Raising a lower bound a few operators at a time: 5 electrons in 4 orbitals of CH₂=CHCH₂···H···Cl with H1 1.49 Å from C2 and 1.39 Å from Cl, with one electron added

The reacting complex CH₂=CHCH₂···H···Cl, with H1 1.49 Å from C2 and 1.39 Å from Cl, in a straight line. We keep 5 electrons in 4 localized ROHF/6-31G* orbitals of the doublet, and freeze the other 36. Filled in the mean field: 1 = σ(H1–Cl), 2 = p(Cl). Half filled: 3 = sp(C2) + p(Cl). Empty: 4 = σ*(C2–H1–Cl).

Let a_p and b_p remove an up and a down electron from orbital p, and E_pq = a_p†a_q + b_p†b_q. Then H = Σ h_pq E_pq + ½ Σ (pq|rs) (E_pq E_rs − δ_qr E_ps) is defined by these rounded integrals, with h_pq = h_qp and (pq|rs) = (qp|rs) = (rs|pq). Any others are set to zero. That can drop small repulsion integrals. With that and the rounding, this H is only a model of the active space. Energies are in millihartree.
h11 = −2448, h22 = −2008, h33 = −1531, h44 = −1491, h12 = 1, h13 = 143, h14 = 25, h34 = 262
(11|11) = 590, (11|22) = 413, (11|33) = 349, (11|44) = 531, (22|22) = 520, (22|33) = 248, (22|44) = 354, (33|33) = 444, (33|44) = 399, (44|44) = 558
(12|12) = 25, (13|13) = 65, (14|14) = 120, (23|23) = 7, (24|24) = 13, (34|34) = 84
(11|13) = −47, (11|14) = −63, (11|34) = −74, (22|13) = −83, (22|14) = 52, (22|34) = −84, (33|13) = 59, (33|14) = −25, (33|34) = 70, (44|13) = 10, (44|14) = −102, (44|34) = −28
(12|23) = −12, (12|24) = 15, (13|14) = −46, (13|34) = 53, (23|24) = −8

Here we add one electron, and keep the same orbitals and geometry.

E₀ is the lowest energy of this finite-basis H for N↑ = 3 up and N↓ = 3 down electrons. Write u_p = a_p†a_p and d_p = b_p†b_p for the occupations. ⟨H⟩ is linear in the moments, the expectation values of normal-ordered products, which make up the reduced density matrices (RDMs). As H is real, we can take the state to be real, so that a product and its adjoint have the same moment. We also average every state over exchanging up and down, so that ⟨d1⟩ = ⟨u1⟩ and so on. Minimizing ⟨H⟩ over all values of the moments that meet a chosen set of necessary conditions is a semidefinite program, and gives a lower bound (the variational 2-RDM method, or bootstrap).

The N-representability conditions that we impose are:
- Sum rules: ⟨(N↑ − 3)X⟩ = ⟨(N↓ − 3)X⟩ = 0, where X is 1, a_p†a_q or b_p†b_q.
- Products of occupations have the moments of some probability distribution over determinants. Any other moment has the box bounds ±0.5.
- The square O†O has ⟨O†O⟩ ≥ 0 for every real combination O of the operators in a chosen basis, so that their moment matrix ⟨A†B⟩ is positive semidefinite. It has a block for each way of changing N↑ and N↓, up to exchanging them: a†a (with b†b and 1), a†b, aa, ba, a†a†, a†b†, a and a†. Complete blocks give the P (pair), Q (hole pair) and G (particle–hole) conditions. With only two holes, Q alone would already be exact.

This H is small enough to diagonalize, so we do that first. To make a trial state, we take the main kets of the exact lowest state, and optimize and round their amplitudes. This trial state, which we don't normalize, gives an upper bound. In its kets, pq creates the singlet pair a_p†b_q† + a_q†b_p†, and pp creates a_p†b_p†.
ψ = 200|11 22 33⟩ − 23|11 22 34⟩ − 13|11 22 44⟩ − 11|22 33 44⟩ + 9|14 22 33⟩ + 4|13 22 44⟩ − |11 33 44⟩
Its energy is U ≈ −6606.691, and its correlation energy, counted from the determinant of its most occupied natural orbitals, is 13.8. The orbitals hold 1.99, 2.00, 1.97 and 0.04 electrons. By the gap we mean U minus the lower bound, and by a gain or loss a rise or fall of the lower bound. We also solve with complete blocks beforehand, and use that bound and E₀ to judge our progress and decide when to stop.

We start from 28 operators, and add 15 by a quick search that, after each solve, takes the candidate with the highest estimated gain per operator. That gives this basis:
Complete blocks: aa, ba, a†a†
Block a†a: a1†a2, a2†a3, a2†a4, b2†b1, b2†b3
Block a†b: a1†b1, a1†b3, a2†b2, a3†b1
Block a†b†: a1†b1†, a1†b3†, a3†b1†, a3†b3†, a3†b4†, a4†b1†
The bound is then −6645.0.

At each step we look for single operators or small groups that would rule out the current minimizer, and shortlist them, mainly by cheap estimates that use ψ. We try each candidate by solving again, and keep the one that raises the bound most per operator. Those that we show or work through are picked afterwards: the winner, and a sample that favours large gains and violations. Choices are made before rounding, and ties or very near ties are broken arbitrarily. Gains, losses and computed bounds follow from the rounded gaps, so a very small gain or loss shows as zero. Moments, matrix entries, weights and other diagnostics are each rounded from unrounded values, so they can disagree in the last digits, or show as zero when small. Numbers are computed in floating point unless they are called proved. Proved bounds are rounded outwards, and the windows between them come from the printed numbers, as do percentages. By the minimizer we mean the optimal moments, taken near their analytic centre if they aren't unique.

The dual solution is a certificate: it writes ⟨H⟩ as the bound plus nonnegative terms, such as weighted squares. A term's slack is its value in ψ, so the slacks add up to the gap and show where the bound, or ψ, falls short. In a tight certificate, an operator's square can therefore have a large weight only if the operator nearly annihilates ψ. A certificate's split into squares isn't unique, so squares that we quote in different places can come from different splits. If a square averages to −v at the minimizer, forcing it up to zero should raise the bound by about kv²/2, where k is its stiffness. A new operator often gains more than that, since it allows other squares too. One extra solve gives the stiffness of every square: 1/k = gᵀ(∇²Φ)⁻¹g, where g is the gradient of that average with respect to the independent moments, and Φ = −μ Σ log det is the interior-point solver's barrier, summed over the blocks and scalar inequalities, at the central path's point with μ = gap/200.

Step 1. The gap is 38.3. We try 49 candidates, and show 11.
(a) The minimizer has ⟨a1†b4†b2a2⟩ = −0.11 (0.00 in ψ; coefficient 60 in ⟨H⟩, counting every term with this moment), ⟨u2u4⟩ = 0.09 (0.02 in ψ), ⟨u2⟩ = 1.00, ⟨u4⟩ = 0.09 and ⟨u1u2⟩ = 0.99. For O = a1†a2 + b2†b4,
⟨O†O⟩ = [⟨u2⟩ − ⟨u1u2⟩] + [⟨u4⟩ − ⟨u2u4⟩] + 2⟨a1†b4†b2a2⟩ = 0.01 + 0.00 − 0.22 = −0.21, against 0.006 in ψ.
Adding b2†b4 would give the enlarged matrix the lowest eigenvalue −0.14, whose eigenvector's square has stiffness 700, which suggests a gain of 6.9. It gains 6.8.
(b) The minimizer has ⟨a1†a2⟩ = −0.074 (0.00 in ψ; coefficient 4 in ⟨H⟩) and ⟨u1⟩ = 0.99. For O = a2† − 0.9 a1†,
⟨O†O⟩ = [1 − ⟨u2⟩] + 0.81[1 − ⟨u1⟩] + 1.8⟨a1†a2⟩ = 0.000 + 0.008 − 0.133 = −0.125, against 0.004 in ψ.
Adding a1† and a2† would give eigenvalue −0.069 and stiffness 160, so we expect 0.4. They gain 0.3. The new minimizer satisfies this square mainly by moving ⟨a1†a2⟩ from −0.074 to −0.002.
(c) The minimizer has ⟨a2†b2†b3a3⟩ = −0.5 (0.00 in ψ; coefficient 14 in ⟨H⟩), ⟨u3⟩ = 0.92, ⟨u2d2⟩ = 1.00 and ⟨u3d3⟩ = 0.87. For O = a2†b2† + a3†b3†,
⟨O†O⟩ = [1 − 2⟨u2⟩ + ⟨u2d2⟩] + [1 − 2⟨u3⟩ + ⟨u3d3⟩] + 2⟨a2†b2†b3a3⟩ = 0.00 + 0.03 − 1.00 = −0.97, against less than 0.01 in ψ.
Adding a2†b2† would give eigenvalue −0.51 and stiffness 240, so we expect 31. It gains 14.4.
Gains from other candidates: u2 → 0.0; u3 → 0.0; b1†b2 → 5.5; b3†b2 → 9.6; a2†b3 and a3†b2 → 5.5; a2†b1† → 0.0; a4†b3† → 3.4; a4†b4† → 17.7.
We keep a4†b4†, which puts a pair into σ*(C2–H1–Cl). To see why a1†b1† and a4†b4† go together, note that a1†b1†|22 33 44⟩ = a4†b4†|11 22 33⟩. These kets have amplitudes −11 and 200 in ψ, so they cancel in a1†b1† + 0.055 a4†b4†. Its square averages to 0 in ψ, against 0.0029 for a1†b1† alone. The new certificate has a4†b4† in the square of a1†b1† + 0.32 a3†b1† + 0.27 a3†b3† + 0.12 a4†b4† + …, with weight 598, and its cross terms with a4†b4† supply 145 of the coefficient 240 of ⟨a1†b1†b4a4⟩ in ⟨H⟩.

Step 2. The gap is 20.55. We try 50 candidates, and show 8.
Terms with most slack, taking at most one from each block: the square of b4a1 + b1a4 + 0.79 b4a4 + 0.55 b2a2 + … with weight 31 has 13; 5.5(0.5 + ⟨a2†b2†b3a3⟩) has 2.7.
The off-diagonal moments that lower the minimizer's energy most, relative to ψ, are ⟨d2a3†a4⟩ = −0.07 (−0.10 in ψ; coefficient −336 in ⟨H⟩), ⟨a1†a3⟩ = −0.014 (0.003 in ψ; coefficient 572 in ⟨H⟩) and ⟨d4a1†a4⟩ = 0.020 (0.000 in ψ; coefficient −408 in ⟨H⟩).
The minimizer has ⟨a2†b2†b4a3⟩ = 0.15 (0.00 in ψ; coefficient −32 in ⟨H⟩), ⟨u2⟩ = 1.00, ⟨u4⟩ = 0.07, ⟨u2d3⟩ = 0.94 and ⟨u2d4⟩ = 0.07. For O = a2†b4 + 0.8 a3†b2,
⟨O†O⟩ = [⟨u4⟩ − ⟨u2d4⟩] + 0.64[⟨u2⟩ − ⟨u2d3⟩] − 1.6⟨a2†b2†b4a3⟩ = 0.00 + 0.04 − 0.24 = −0.20, against 0.012 in ψ.
Adding a2†b4 and a3†b2 would give eigenvalue −0.12 and stiffness 63, so we expect 0.45. They gain 12.18, though neither helps alone.
Other candidates:
add | lowest eigenvector of the enlarged matrix | eigenvalue −v | eigenvector's square in ψ | k | kv²/2 | gain
b3†b2 | 0.7 a2†a3 + 0.7 b3†b2 − 0.2 a2†a4 | −0.49 | 0.009 | 290 | 35 | 12.21
a4†b4 | 0.8 a2†b2 − 0.6 a4†b4 + 0.05 a1†b1 + … | −0.051 | 0.0057 | 1800 | 2.3 | 1.48
a1†b2† | 0.7 a1†b2† − 0.4 a3†b3† − 0.4 a1†b3† − 0.3 a4†b1† + … | −0.020 | <0.0001 | 2.8 | <0.01 | 0.01
a2†b2† | 0.7 a2†b2† + 0.6 a3†b3† + 0.2 a4†b1† − 0.2 a3†b4† + … | −0.53 | <0.001 | 370 | 52 | 17.35
a2†b4† | 0.7 a2†b4† + 0.6 a3†b4† + 0.3 a3†b3† − 0.3 a1†b3† + … | −0.018 | 0.0003 | 54 | 0.01 | 0.09
a1†, a2† | 0.7 a2† − 0.7 a1† | −0.051 | 0.0024 | 220 | 0.29 | 0.22
a1†, a2†, a3† | 0.7 a2† − 0.7 a1† + 0.2 a3† | −0.056 | 0.0037 | 190 | 0.30 | 0.22
We keep a2†b2†, which puts a pair into p(Cl). Since a2†b2† puts an electron into the nearly full p(Cl), it nearly annihilates ψ, and its square averages to about 0 there. The new certificate has a2†b2† in the square of a2†b2† + 0.07 a4†b1† + 0.06 a1†b1† + 0.015 a3†b3† + …, with weight 434, and its cross terms with a2†b2† supply 13 of the coefficient 14 of ⟨a2†b2†b3a3⟩ in ⟨H⟩.

Step 3. The gap is 3.20. We try 44 candidates, and show 7.
The minimizer has ⟨d1a1†a2⟩ = −0.015 (0.000 in ψ; coefficient 0 in ⟨H⟩), ⟨u1⟩ = 0.994, ⟨u1d1⟩ = 0.992 and ⟨u1d2⟩ = 0.994. For O = a2†b1 − 0.9 a1†b1,
⟨O†O⟩ = [⟨u1⟩ − ⟨u1d2⟩] + 0.81[⟨u1⟩ − ⟨u1d1⟩] + 1.8⟨d1a1†a2⟩ = 0.000 + 0.002 − 0.027 = −0.025, against 0.0019 in ψ.
Adding a2†b1 would give eigenvalue −0.016 and stiffness 0.29, so we expect less than 0.01. It gains 0.00. The new minimizer satisfies this square mainly by moving ⟨d1a1†a2⟩ from −0.015 to 0.
Other candidates:
add | eigenvector | −v | in ψ | k | kv²/2 | gain
a1†a4 | 0.8 a2†a4 − 0.6 a1†a4 − 0.03 b2†b1 + … | −0.012 | 0.0021 | 1000 | 0.07 | 0.06
b2†b4 | 0.7 a2†a4 + 0.7 b2†b4 + … | −0.018 | <0.0001 | 8600 | 1.4 | 0.46
a4†b4 | 0.8 a2†b2 − 0.6 a4†b4 + 0.2 a1†b3 + 0.08 a3†b1 + … | −0.013 | 0.0036 | 12000 | 1.0 | 0.45
a1†b4† | 0.7 a1†b4† + 0.7 a4†b1† + 0.1 a3†b3† + 0.06 a4†b4† + … | −0.0039 | 0.00001 | 23000 | 0.17 | 0.28
a4†b2† | 0.7 a4†b2† − 0.7 a4†b1† − 0.06 a3†b1† + 0.06 a2†b2† + … | −0.015 | <0.0001 | 120 | 0.01 | 0.01
a1†, a2† | 0.8 a2† − 0.6 a1† | −0.012 | 0.0021 | 1300 | 0.09 | 0.06
We keep b2†b4, which moves an electron from σ*(C2–H1–Cl) to p(Cl). Since b2†b4 puts an electron into the nearly full p(Cl), it nearly annihilates ψ, and its square averages to about 0 there. The new certificate has b2†b4 in the square of b2†b1 + 0.6 a2†a4 + 0.43 b2†b4 − 0.37 a2†a3 + …, with weight 50, and its cross terms with b2†b4 supply 44 of the coefficient 100 of ⟨a1†a4⟩ in ⟨H⟩.

Step 4. The gap is 2.741. We try 44 candidates, and show 9.
Slack in each block or other part of the certificate, leaving out any that rounds to zero: a†b 0.01, aa 0.18, ba 2.32, a†b† 0.23.
Terms with most slack: the square of b4a4 − 0.58 b4a1 − 0.58 b1a4 − 0.25 b4a3 + … with weight 373 has 1.4.
(a) The minimizer has ⟨a1†a2⟩ = −0.013 (0.000 in ψ; coefficient 4 in ⟨H⟩), ⟨u4⟩ = 0.028 (0.022 in ψ), ⟨u1⟩ = 0.994, ⟨u2⟩ = 1.000, ⟨u1d4⟩ = 0.024, ⟨u2d4⟩ = 0.028 and ⟨d4a1†a2⟩ = 0.000. For O = a4†b2† − 0.9 a4†b1†,
⟨O†O⟩ = [1 − ⟨u2⟩ − ⟨u4⟩ + ⟨u2d4⟩] + 0.81[1 − ⟨u1⟩ − ⟨u4⟩ + ⟨u1d4⟩] − 1.8[⟨d4a1†a2⟩ − ⟨a1†a2⟩] = 0.000 + 0.002 − 0.023 = −0.021, against 0.0016 in ψ.
Adding a4†b2† would give eigenvalue −0.013 and stiffness 120, so we expect 0.010. It gains 0.000. The new minimizer satisfies this square mainly by moving ⟨d4a1†a2⟩ from 0.000 to −0.013.
(b) The minimizer has ⟨d1a1†a3⟩ = −0.0025 (0.004 in ψ; coefficient −188 in ⟨H⟩), ⟨u1⟩ = 0.9940, ⟨u1d1⟩ = 0.9921, ⟨u1d3⟩ = 0.972, ⟨d1a1†a4⟩ = 0.042 and ⟨d1a3†a4⟩ = −0.103. For O = a1†b1 − 0.5 a3†b1 + 0.1 a4†b1,
⟨O†O⟩ = [⟨u1⟩ − ⟨u1d1⟩] + 0.25[⟨u1⟩ − ⟨u1d3⟩] + 0.01[⟨u1⟩ − ⟨u1d4⟩] + ⟨d1a1†a3⟩ − 0.2⟨d1a1†a4⟩ + 0.1⟨d1a3†a4⟩ = 0.0019 + 0.0055 + 0.0097 − 0.0025 − 0.0084 − 0.0103 = −0.0041, against 0.00056 in ψ.
Adding a4†b1 would give eigenvalue −0.0040 and stiffness 100000, so we expect 0.80. It gains 0.323.
(c) The minimizer has ⟨a1†a4⟩ = 0.0399 (0.0432 in ψ; coefficient 100 in ⟨H⟩) and ⟨d1a1†a3⟩ = −0.002 (0.004 in ψ; coefficient −188 in ⟨H⟩). For A = a1†b1, B = a1†b4 and C = a3†b1,
⟨A†A⟩ = ⟨u1⟩ − ⟨u1d1⟩ = 0.0019
⟨A†B⟩ = ⟨a1†a4⟩ − ⟨d1a1†a4⟩ = −0.0026, ⟨B†B⟩ = ⟨u4⟩ − ⟨u1d4⟩ = 0.0043
⟨A†C⟩ = −⟨d1a1†a3⟩ = 0.0025, ⟨B†C⟩ = −⟨a1†b1†b4a3⟩ = 0.0071, ⟨C†C⟩ = ⟨u1⟩ − ⟨u1d3⟩ = 0.022
So O = A + 0.9B − 0.4C has ⟨O†O⟩ = −0.0029, against 0.0020 in ψ.
Adding a1†b4 would give eigenvalue −0.0016 and stiffness 220000, so we expect 0.28. It gains 0.242.
Gains from other candidates: a1†a3 → 0.050; d4 → 0.048; a2†b1 → 0.000; a1†b4† → 0.233; a1† and a2† → 0.050; a1†, a2† and a3† → 0.051.
We keep a4†b1, which moves an electron from σ(H1–Cl) to σ*(C2–H1–Cl) and flips its spin. Note that a1†b1|14 22 33⟩ = −a4†b1|11 22 33⟩. These kets have amplitudes 9 and 200 in ψ, so they cancel in a1†b1 + 0.045 a4†b1. Its square averages to 0.00021 in ψ, against 0.0023 for a1†b1 alone. The new certificate has a4†b1 in the square of a1†b1 − 0.15 a3†b1 − 0.14 a2†b2 + 0.06 a4†b1 + …, with weight 179.

Step 5. The gap is 2.418. We try 51 candidates, and show 11.
(a) The minimizer has ⟨d2a2†a4⟩ = 0.05 (0.00 in ψ; coefficient 0 in ⟨H⟩). For A = a2†b2† and B = a4†b2†,
⟨A†A⟩ = 1 − 2⟨u2⟩ + ⟨u2d2⟩ = 0.000
⟨A†B⟩ = −⟨a2†a4⟩ + ⟨d2a2†a4⟩ = 0.013, ⟨B†B⟩ = 1 − ⟨u2⟩ − ⟨u4⟩ + ⟨u2d4⟩ = 0
So O = A − B has ⟨O†O⟩ = −0.026, against less than 0.0001 in ψ.
Adding a4†b2† would give eigenvalue −0.020 and stiffness 5.7, so we expect 0.001. It gains 0.003.
(b) The minimizer has ⟨u4⟩ = 0.028 (0.022 in ψ) and ⟨d4a1†a3⟩ = −0.007 (−0.002 in ψ; coefficient 40 in ⟨H⟩). For A = a1†b4† and B = a3†b4†,
⟨A†A⟩ = 1 − ⟨u1⟩ − ⟨u4⟩ + ⟨u1d4⟩ = 0.0017
⟨A†B⟩ = −⟨a1†a3⟩ + ⟨d4a1†a3⟩ = −0.0100, ⟨B†B⟩ = 1 − ⟨u3⟩ − ⟨u4⟩ + ⟨u3d4⟩ = 0.013
So O = A + 0.6B has ⟨O†O⟩ = −0.0056, against 0.00055 in ψ.
Adding a1†b4† would give eigenvalue −0.0063 and stiffness 53000, so we expect 1.1. It gains 1.550.
Gains from other candidates: b4†b1 → 0.002; b4†b3 → 0.002; d4 → 0.048; a4†b4 → 0.104; a1†b2† → 0.000; a1†b4† and a3†b2† → 1.550; a2†b3† → 0.000; a4†b3† → 0.854; a1† and a2† → 0.051.
We keep a1†b4†, which puts a pair into σ(H1–Cl) and σ*(C2–H1–Cl).

Step 6. The gap is 0.868. We try 50 candidates, and show 6.
Slack by part: a†b 0.01, aa 0.03, ba 0.81, a†b† 0.02.
Terms with most slack: the square of b4a4 + 0.44 b4a3 + 0.44 b3a4 + 0.17 b3a3 + … with weight 359 has 0.47.
The minimizer has ⟨a2†a4⟩ = 0.031 (0.000 in ψ; coefficient 0 in ⟨H⟩) and ⟨a1†b4†b2a3⟩ = −0.010 (0.000 in ψ; coefficient 0 in ⟨H⟩). For A = a3†b2†, B = a1†b4† and C = a3†b4†,
⟨A†A⟩ = 1 − ⟨u2⟩ − ⟨u3⟩ + ⟨u2d3⟩ = 0
⟨A†B⟩ = ⟨a1†b4†b2a3⟩ = −0.010, ⟨B†B⟩ = 1 − ⟨u1⟩ − ⟨u4⟩ + ⟨u1d4⟩ = 0.002
⟨A†C⟩ = −⟨a2†a4⟩ + ⟨d3a2†a4⟩ = −0.014, ⟨B†C⟩ = −⟨a1†a3⟩ + ⟨d4a1†a3⟩ = −0.005, ⟨C†C⟩ = 1 − ⟨u3⟩ − ⟨u4⟩ + ⟨u3d4⟩ = 0.01
So O = A + 0.7B + 0.6C has ⟨O†O⟩ = −0.030, against 0.0014 in ψ.
Adding a3†b2† would give eigenvalue −0.017 and stiffness 2.0, so we expect less than 0.001. It gains 0.000.
Other candidates:
add | eigenvector | −v | in ψ | k | kv²/2 | gain
d4 | 0.8 b2†b1 − 0.5 b2†b3 + 0.4 d4 − 0.2 a2†a3 + … | −0.0048 | 0.0032 | 1200 | 0.014 | 0.034
a1†b2 | 0.8 a2†b2 − 0.6 a1†b2 − 0.05 a1†b1 + … | −0.0091 | 0.0020 | 0.079 | <0.001 | 0.000
a2†b3† | 0.7 a2†b3† + 0.6 a3†b4† + 0.4 a4†b1† + 0.1 a3†b3† + … | −0.019 | <0.0001 | 1.9 | <0.001 | 0.000
a4†b3† | 0.7 a3†b4† + 0.7 a4†b3† − 0.2 a4†b4† + 0.05 a3†b3† + … | −0.0031 | <0.00001 | 230000 | 1.1 | 0.413
a1†, a2† | 0.8 a2† − 0.6 a1† | −0.0072 | 0.0019 | 3500 | 0.091 | 0.036
We keep a4†b3†, which puts a pair into sp(C2) + p(Cl) and σ*(C2–H1–Cl). Note that a4†b3†|11 22 34⟩ = −a4†b4†|11 22 33⟩. These kets have amplitudes −23 and 200 in ψ, so they cancel in a4†b3† − 0.12 a4†b4†. Its square averages to 0.00002 in ψ, against 0.013 for a4†b3† alone. The new certificate has a4†b3† in the square of a4†b3† + 0.32 a3†b3† + 0.26 a4†b1† + 0.15 a3†b4† − 0.11 a4†b4† + …, with weight 450, and its cross terms with a4†b3† supply 138 of the coefficient 168 of ⟨a3†b4†b3a4⟩ in ⟨H⟩.

Step 7. The gap is 0.455. We try 49 candidates, and show 6.
Slack by part: a†a 0.001, a†b 0.014, aa 0.033, ba 0.401, a†b† 0.006.
Terms with most slack: the square of b4a4 − 0.22 b4a1 − 0.22 b1a4 + 0.15 b4a3 + … with weight 708 has 0.40.
add | eigenvector | −v | in ψ | k | kv²/2 | gain
a1†a3 | 0.6 a1†a3 + 0.6 b2†b4 − 0.5 a2†a3 + 0.06 b2†b3 + … | −0.012 | 0.0022 | 2.3 | <0.001 | 0.036
a1†a4 | 0.7 a2†a4 − 0.6 a1†a4 − 0.2 b2†b1 + 0.2 b2†b4 + … | −0.0079 | 0.0020 | 10 | <0.001 | 0.036
b1†b3 | 0.6 b1†b3 + 0.6 a2†a4 − 0.5 b2†b3 + 0.06 a2†a3 + … | −0.012 | 0.0022 | 2.3 | <0.001 | 0.036
a2†b4 | 0.7 a2†b4 + 0.7 a2†b2 + 0.05 a1†b3 + … | −0.011 | 0.0001 | 1.2 | <0.001 | 0.000
a2†b3† | 0.7 a2†b3† + 0.5 a4†b3† + 0.4 a4†b1† + 0.1 a3†b3† + … | −0.018 | <0.0001 | 1.2 | <0.001 | 0.003
a3†b2† | 0.7 a3†b2† + 0.5 a3†b4† + 0.4 a1†b4† + 0.1 a3†b3† + … | −0.018 | <0.0001 | 1.2 | <0.001 | 0.003
We keep a1†a3, which moves an electron from sp(C2) + p(Cl) to σ(H1–Cl). The new certificate has a1†a3 in the square of a2†a3 − 0.07 a1†a3, with weight 29.

Step 8. The gap is 0.419. We try 32 candidates, and show 7.
(a) The minimizer has ⟨d2a1†a4⟩ = 0.0408 (0.0432 in ψ; coefficient 208 in ⟨H⟩). For A = a1†b2† and B = a4†b2†,
⟨A†A⟩ = 1 − ⟨u1⟩ − ⟨u2⟩ + ⟨u1d2⟩ = 0
⟨A†B⟩ = −⟨a1†a4⟩ + ⟨d2a1†a4⟩ = −0.0015, ⟨B†B⟩ = 1 − ⟨u2⟩ − ⟨u4⟩ + ⟨u2d4⟩ = 0
So O = A + B has ⟨O†O⟩ = −0.0030, against 0 in ψ.
Adding a1†b2† and a4†b2† would give eigenvalue −0.0015 and stiffness 6.4, so we expect less than 0.001. They gain 0.354, though neither helps alone.
(b) For A = a2†a3, B = b2†b3, C = a1†a3 and D = b1†b3,
⟨A†A⟩ = ⟨u3⟩ − ⟨u2u3⟩ = 0.000025
⟨A†B⟩ = ⟨a2†b3†b2a3⟩ = −0.000022, ⟨B†B⟩ = ⟨u3⟩ − ⟨u2u3⟩ = 0.000025
⟨A†C⟩ = −⟨u3a1†a2⟩ = 0.00036, ⟨B†C⟩ = ⟨a1†b3†b2a3⟩ = −0.00031, ⟨C†C⟩ = ⟨u3⟩ − ⟨u1u3⟩ = 0.0052
⟨A†D⟩ = ⟨a1†b3†b2a3⟩ = −0.00031, ⟨B†D⟩ = −⟨u3a1†a2⟩ = 0.00036, ⟨C†D⟩ = ⟨a1†b3†b1a3⟩ = 0.0006, ⟨D†D⟩ = ⟨u3⟩ − ⟨u1u3⟩ = 0.0052
So O = A − B − 0.1C + 0.1D has ⟨O†O⟩ = −0.000082, against 0.00015 in ψ.
Adding b1†b3 would give eigenvalue −0.000054 and stiffness 2800, so we expect less than 0.001. It gains 0.000.
Gains from other candidates: a3†b3 and a4†b3 → 0.161; a4†b3 → 0.016; a1†b2†, a3†b2† and a4†b2† → 0.411; a2†b1† and a2†b4† → 0.354; a2†b4† → 0.000.
We keep a1†b2† and a4†b2†. The new certificate has a1†b2† in the square of a4†b2† + 0.41 a1†b2†, with weight 739.

With 9 operators added, the bound is −6606.756 and the gap is 0.065. We stop here, because little is left to gain in this way.

To judge what completing one block would gain, we can add up kv²/2 over the negative eigenvectors that it would have at the last minimizer:
block | lowest eigenvalue | Σ kv²/2 | gain
a†a | −0.0018 | <0.001 | 0.058
a†b | −0.0026 | <0.001 | 0.058
a†b† | −0.0028 | 0.001 | 0.058
Completing every block, which gives all of P, Q and G, would leave a gap of 0.007. Adding the T1 and T2 conditions as well, ⟨O†O + OO†⟩ ≥ 0 for every cubic O, would leave 0.007.

Call an orbital full if it holds over 1.5 electrons in ψ, empty if under 0.5, and otherwise half-full. This is what the bound loses when a whole class of operators is taken out of the basis, leaving aside the constant and any linear operators:
takes electrons from | puts them into | operators | loss
full | full | 9 | 65.8
empty | full | 2 | 4.22
full | empty | 1 | 1.269
full, full | – | 12 | 11.57
empty, full | – | 9 | 78.2
empty, empty | – | 1 | 78.0
– | full, full | 9 | 556
– | empty, full | 8 | 217.5
– | empty, empty | 1 | 12.24

A cheaper search takes the candidate with the highest score per operator at each step, without trying the others. Let −v be the lowest eigenvalue that the candidate's block would have at the minimizer, and s the average in ψ of that eigenvector's square. From the same start, each score picks up to 9 operators, and stops sooner if it finds no candidate that fits. These are its picks, and the gap after each:
By the violation v: a2†b2† → 23.92; a4†b4† → 3.20; b2†b4 → 2.741; a2†b1 → 2.741; a2†b3 → 1.869; a3†b2† → 1.829; a2†b3† → 1.828; a1†b4† → 0.814; a4†b2† → 0.813.
By the relative violation v/(v + s): a2†b3† → 38.3; a2†b2† → 23.92; a2†b1† → 18.36; a4†b3† → 15.70; b2†b4 → 15.45; a2†a1 → 15.23; a3†b2† → 15.16; a1†b2† → 15.09; a2†b4† → 14.16.
By their product v²/(v + s): a2†b2† → 23.92; b2†b4 → 22.67; a4†b4† → 2.741; a4†b2† → 2.741; a3†b2† → 1.929; a2†b1 → 1.927; a2†b1† → 1.890; a1†b4† → 1.617; a1†b2† → 0.284.
The search above left 0.065 after 9 operators.

The sum-of-squares certificate for the conditions that we chose, rounded to rational numbers and verified in exact arithmetic, proves E₀ ≥ −6606.757. These are some of its main squares:
weight | operator | slack
1099 | a1†b1 − 0.19 a3†b1 + 0.07 a4†b1 + … | 0.0002
1098 | a1†b1† + 0.07 a4†b4† + 0.07 a1†b4† + 0.07 a4†b1† + … | 0.001
726 | b4a4 + 0.15 b4a3 + 0.15 b3a4 + 0.1 b3a3 + … | 0.060
498 | a4†b3† + 0.29 a3†b3† + 0.2 a4†b1† + 0.14 a1†b3† + … | 0.0003
490 | a3†b4† + 0.26 a3†b3† + 0.2 a1†b4† + 0.13 a3†b1† + … | 0.0003
407 | a3†b3† + 0.28 a1†b3† + 0.28 a3†b1† + 0.08 a4†b4† + … | <0.0001
Note that b4a4|11 22 44⟩ = b3a3|11 22 33⟩. These kets have amplitudes −13 and 200 in ψ, so they cancel in b4a4 + 0.065 b3a3. Its square averages to 0.0037 in ψ, against 0.0078 for b4a4 alone.

With the trial state, we have proved −6606.757 ≤ E₀ ≤ −6606.691, a window of 0.066, or 0.48% of ψ's correlation energy. Our earlier diagonalization gave E₀ ≈ −6606.698, so the lower bound is off by 0.059 and the upper by 0.007.